Two bosons in a one-dimensional trap with a point barrier

Two identical bosons A of mass 1 move on a continuous line, each in a harmonic trap with ħ = ω = 1, at whose centre sits a fixed point barrier B. Pairs repel by gδ(x − x′), with g(AA) = 2 and g(AB) = 5. E is the second level of odd parity.

Bounds are rounded outwards (lower ones down, upper ones up). Gaps come from the printed numbers.

In mass-scaled coordinates this is a plane oscillator, where a pair of reduced mass μ makes a δ line of strength γ = g√μ: 2√(1/2) = 1.4142 for AA and 5√1 = 5.0000 for AB. Each ordering fills a wedge of angle φ, with cos²φ = (1/2) × 1/1² = 1/2 (45.00°) for AAB and φ = 90° for ABA. Free levels are 2, 4, 4, 6, 6, 6, 8, 8, …, and hard cores on all three pairs give 1 + 360°/90.00° in ABA, so 4 ≤ E ≤ 5.

In the free states with (3, 0) and (1, 2) quanta along and across AA, √π V = 1.4142 × [[1, 0], [0, 1/2]] + 2 × 5.0000 × [[5/16, 0.1083], [0.1083, 7/16]] ≈ [[4.539, 1.083], [1.083, 5.082]], with eigenvalues 3.694 and 5.927, so first order estimates 4 + 3.694/√π = 6.084, beyond even the hard-core value.

Weinstein weakens each line by letting it act on only n Hermite modes. With G their free resolvent, each negative eigenvalue of 1/γ + G(ε) is a level lifted above ε. Take ε = 4.33 and the mode x exp(−x²/2), which leaves 2.83 for the motion across. On one line G = Γ(−1.165)/2Γ(−0.665) = −0.73156. Between lines whose directions differ by θ, √π G = Σⱼ C(2j, j) 4⁻ʲ cos²ʲ⁻¹θ (cos²θ − 2j sin²θ)/(2j + 2 − ε):
AA and AB, θ = 45.00°: √(1/2) × [−1/2.33 + (1/4)/0.33 − (9/32)/1.67 − (25/128)/3.67 − (245/2048)/5.67 + …], so the whole series gives G = 0.02761
AB and the other AB, θ = 180° − 90.00°: G = 0 at a right angle.
On AA and the normalized sum of the AB modes (whose coupling to AA gains √2), 1/γ + G = [[0.70711 − 0.73156, 0.03905], [0.03905, 0.20000 − 0.73156 + 0]], with eigenvalues −0.535 and −0.021. Of three free levels under 4.33, one can stay, so E ≥ 4.33. At 4.38, [[0.098, −0.016], [−0.016, −0.409]] lifts one of three, too few.

Rayleigh–Ritz with polynomials in each wedge's polar coordinates gives upper bounds. Gaps are relative to the shift from 4, about 0.776.
n | trial functions | lower | upper | gap | time
1 | hard cores | 4.33 | 5.00 | 86% | 80 ms
2 | hard cores | 4.77 | 5.00 | 30% | 90 ms
4 | 40 | 4.776224 | 4.776263 | 0.0050% | 0.099 s
8 | 84 | 4.77623169 | 4.77623249 | 0.00010% | 0.15 s
So 4.77623169 ≤ E ≤ 4.77623249. Eight modes give 4.700 without AA (whose trial ⟨V⟩ is 0.033) and 4.338 without AB (whose trial ⟨V⟩ is 0.166).

The same methods enclose the other low levels of this symmetry.
level | free | bounds (lower at n = 8) | all cores hard
lowest | 2 | [3.577865, 3.577945] | 1 + 180°/45.00° ≈ 5.000 in AAB
third | 4 | [5.47118, 5.47154] | 3 + 180°/45.00° ≈ 7.000 in AAB
fourth | 6 | [6.740908, 6.740914] | 3 + 360°/90.00° ≈ 7.000 in ABA
fifth | 6 | [7.282666, 7.282693] | 5 + 180°/45.00° ≈ 9.000 in AAB
sixth | 6 | [7.39087, 7.39184] | 1 + 360°/45.00° ≈ 9.000 in AAB

Scaling all couplings:
g(AA), g(AB) | lower at n = 16 | upper
0.2, 0.5 | 4.1897492 | 4.1897494
1, 2.5 | 4.6062859 | 4.6062863
4, 10 | 4.8823958 | 4.8823959
20, 50 | 4.9758193 | 4.9758194